Quantum bond vibrations in a C₁₆H₁₄ skeleton with two five-membered rings

In a Su–Schrieffer–Heeger model without Coulomb terms, 16 π electrons in all, each of spin ½, move on 16 carbon atoms, bonded along 1–2–3–4–5–6–7–8–9–10–11–12–13–9, 5–14–15–16, 6–10. The one-electron matrix h has −t on each of the 17 bonds, and each t is the coordinate of its own untruncated oscillator, with the potential (t − 1)²/κ and the quantum ω. In units of an unstrained bond's hopping, κ = 0.5 and ω = 0.1. Enclose the ground energy E, counted from the free oscillators' zero-point energy.

Bounds are rounded outwards (lower ones down, upper ones up), and both terms of a bond's energy are rounded so as to lower it. The tables' gaps come from the printed numbers.

At t = 1, det(x + h) = x(x² − 2)(x¹³ − 15x¹¹ + 84x⁹ − 4x⁸ − 220x⁷ + 30x⁶ + 273x⁵ − 68x⁴ − 138x³ + 48x² + 16x − 6). The occupied Hückel levels are −2.445, −1.970, −1.561, −1.414, −1.149, −0.858, −0.479, −0.371, which before rounding give −20.497. A Lewis structure that doubles 1–2, 3–4, 5–14, 6–10, 7–8, 9–13, 11–12, 15–16, at t = 1.5, gives E ≤ −8·2.5 = −20.

At any geometry the electrons' energy is at least −tr|X|, with X = h − μ, and tr|X| ≤ tr(A + XA⁻¹X)/2 for every matrix A > 0. That is quadratic in the t's, so H lies above a set of softened harmonic oscillators. For μ = 0 and a diagonal A, each atom adds −A/2. A bond gains −ct², with c the mean of 1/A on its two atoms, and its ground energy is −c/(1 − κc) + (ω/2)(√(1 − κc) − 1).
A = 2, as in McClelland's bound, gives E ≥ −16·1 − 17(0.6667 + 0.0067) = −27.4478. Better, take A = 1.4 on the two atoms with one bond, 1.9 on the ten atoms with two bonds and 2.3 on the four atoms with three bonds:
two bonds of type 1–2: c = 165/266, 1 − κc = 367/532, energy −0.8992 − 0.0085
six bonds of type 2–2: c = 10/19, 1 − κc = 14/19, energy −0.7143 − 0.0071
six bonds of type 2–3: c = 210/437, 1 − κc = 332/437, energy −0.6326 − 0.0065
three bonds of type 3–3: c = 10/23, 1 − κc = 18/23, energy −0.5556 − 0.0058
So E ≥ −(2·1.4 + 10·1.9 + 4·2.3)/2 − 2·0.9077 − 6·0.7214 − 6·0.6391 − 3·0.5614 = −27.1626.

From above, relaxing the bonds to t = 1 + κp, with p the bond order, moves the levels to −3.11, −2.55, −2.08, −1.88, −1.51, −1.14, −0.66, −0.58, at an elastic cost of 3.278. From the unrounded levels, that determinant gives E ≤ −23.745, and mixing in states with one phonon and one electron–hole pair gives E ≤ −23.797 (40 ms). The unrounded levels' HOMO–LUMO gap goes from 0.371 to 0.580. The tables give upper minus lower bound relative to the upper bound's gain over Hückel, here 3.300. The choice A = |X|, with μ at the Fermi level, makes the inequality exact at one geometry. At the relaxed one its diagonal is 1.32, 1.82, 1.69, 1.68, 2.01, 1.89, 1.65, 1.62, 1.93, 1.90, 1.59, 1.68, 1.58, 1.57, 1.84, 1.26. The first two rows are worked above, and each later bound is a separate certificate with a full matrix A.
A | E ≥ | gap
a number | −27.4478 | 111%
by number of bonds | −27.1626 | 102%
|X| with every t ≈ 1.30 | −24.439 | 19%
|X| at the relaxed geometry | −24.029 | 7.0%
optimized (30 ms) | −24.004 | 6.3%

At the relaxed geometry the comparison potential touches the true one and is convex, so for classical nuclei that geometry is the global minimum (to 10⁻⁶ in energy). The optimized A leaves frequencies of 0.49 to 0.88 times ω. Against the determinant it loses 0.259, 6.4% of that in the potential's minimum and 93.6% in zero-point energy, while the phonon admixture gains 0.052. Uncertified:
bonds | Hückel p | relaxed t | mean t in the lower bound
1–2 | 0.87 | 1.45 | 1.45
2–3 | 0.48 | 1.21 | 1.21
3–4 | 0.78 | 1.42 | 1.41
4–5 | 0.47 | 1.21 | 1.21
5–6 | 0.49 | 1.24 | 1.24
5–14 | 0.63 | 1.34 | 1.33
6–7 | 0.55 | 1.26 | 1.27
6–10 | 0.46 | 1.23 | 1.23
7–8 | 0.71 | 1.37 | 1.36
8–9 | 0.50 | 1.23 | 1.24
9–10 | 0.54 | 1.27 | 1.26
9–13 | 0.54 | 1.28 | 1.27
10–11 | 0.56 | 1.27 | 1.28
11–12 | 0.65 | 1.33 | 1.32
12–13 | 0.65 | 1.32 | 1.32
14–15 | 0.55 | 1.24 | 1.25
15–16 | 0.82 | 1.43 | 1.42

one change | range of relaxed t | E ≥, relaxed A | E ≥, optimized A | E ≤ | gap
ω = 0.03 | as above | −23.831 | −23.828 | −23.762 | 2.0%
ω = 0.3 | as above | −24.594 | −24.448 | −23.881 | 17%
ω = 0.5 | as above | −25.159 | −24.844 | −23.948 | 26%
ω = 1 | as above | −26.572 | −25.729 | −24.076 | 46%
κ = 0.1 | 1.05 to 1.09 | −21.203 | −21.202 | −21.155 | 7.1%
κ = 0.2 | 1.09 to 1.18 | −21.908 | −21.904 | −21.814 | 6.8%
κ = 0.3 | 1.13 to 1.27 | −22.613 | −22.604 | −22.474 | 6.6%
κ = 1.2 | 1.33 to 2.13 | unstable | −28.978 | −28.558 | 5.2%
κ = 1.5 | 1.37 to 2.43 | unstable | −31.173 | −30.703 | 4.6%